Making a bootstrap see the offset charge of a Cooper-pair box with Josephson energy −6 cos φ − 0.5 cos 2φ − 0.5 cos 4φ

An island has H = 4(n − g)² + V in units of e²/2C, with V = −6 cos φ − 0.5 cos 2φ − 0.5 cos 4φ and offset charge g = 0.1. The phase has period 2π, and n = −i d/dφ counts Cooper pairs, with no cut-off. Bound the ground energy E₀.

Bounds, including those on ε and the shift, are rounded outwards (lower ones down, upper ones up). Gaps and percentages come from the printed numbers.

The charging energy is 4n² − 0.8n + 0.04. With u = exp(iφ), n − g has the same commutators as n, so squares alone can't prove more than the ground energy at g = 0. But charges are integers, which makes P = n(n − 1) nonnegative.

The bound that ignores the offset is min ε, where ε is the local energy of any exp F at g = 0. Take
  F = 0.99 cos φ − 0.03 cos 2φ + 0.01 cos 4φ
  ∂F = −0.99 sin φ + 0.06 sin 2φ − 0.04 sin 4φ
  ε = −1.9706 − 1.8024 cos φ + 0.9898 cos 2φ − 0.396 cos 3φ + 0.1472 cos 4φ + 0.1584 cos 5φ − 0.0096 cos 6φ + 0.0032 cos 8φ
A sum of squares proves ε ≥ −3.27, so E₀ ≥ −3.27. With other harmonics,
  F = 1.19 cos φ − 0.12 cos 2φ + 0.03 cos 3φ
  ε = −2.9636 − 0.0112 cos φ − 0.0162 cos 2φ − 0.0624 cos 3φ + 0.0436 cos 4φ − 0.0864 cos 5φ + 0.0162 cos 6φ
Now ε ≥ −3.12, so E₀ ≥ −3.12. On the charge states −1, 0, 1, 2,
  H = [4.84, −3, −0.25, 0; −3, 0.04, −3, −0.25; −0.25, −3, 3.24, −3; 0, −0.25, −3, 14.44],
and the vector (0.41, 1, 0.56, 0.11) gives E₀ ≤ −2.888.

Level L imposes ⟨O†O⟩ ≥ 0 on products of up to L of V's exponentials, or up to L − 1 and one charge, and ⟨O†PO⟩ ≥ 0 on products of up to L − 1. The duals are checked exactly. The gap is the distance to the best upper bound, relative to the shift E₀(g) − E₀(0) ≈ 0.00408.

L | free moments | lower bound without P | with P | gap | seconds
1 | 12 | −3.0830 | −3.0830 | 26 | 0.02
2 | 35 | −2.9811 | −2.9789 | 0.47 | 0.09
3 | 59 | −2.981067776 | −2.976984131 | 2.7×10⁻⁶ | 0.4

A trial state with |n| ≤ 30 gives E₀ ≤ −2.976984120. At g = 0, the last bound without P and a similar trial state put E₀(0) in [−2.981067776, −2.981067772], so the shift lies in [0.004083641, 0.004083656]. At level 2 the heaviest term with P is about 0.30 O†PO, with O ≈ 1 − 0.2u − 0.5u⁻¹ + 0.1u⁻², rounded to tenths and without any smaller terms.

kept at level 3 (selected cases) | lower bound | part of the full gain
no P | −2.981068 | 0%
only ⟨P⟩ ≥ 0 | −2.981068 | 0%
⟨O†PO⟩ with up to one exponential | −2.978785 | 55.9%
everything | −2.976985 | 100%

The last optimum without P has ⟨n⟩ = g and ⟨n(n − 1)⟩ = 0.28, so ⟨P⟩ ≥ 0 by itself doesn't exclude it.

As the offset varies:

g | E₀, from level 3 and a trial state
0.2 | [−2.96620372, −2.96620348]
0.3 | [−2.95269474, −2.95269435]
0.4 | [−2.94161219, −2.94161202]
0.5 | [−2.93734193, −2.93734184]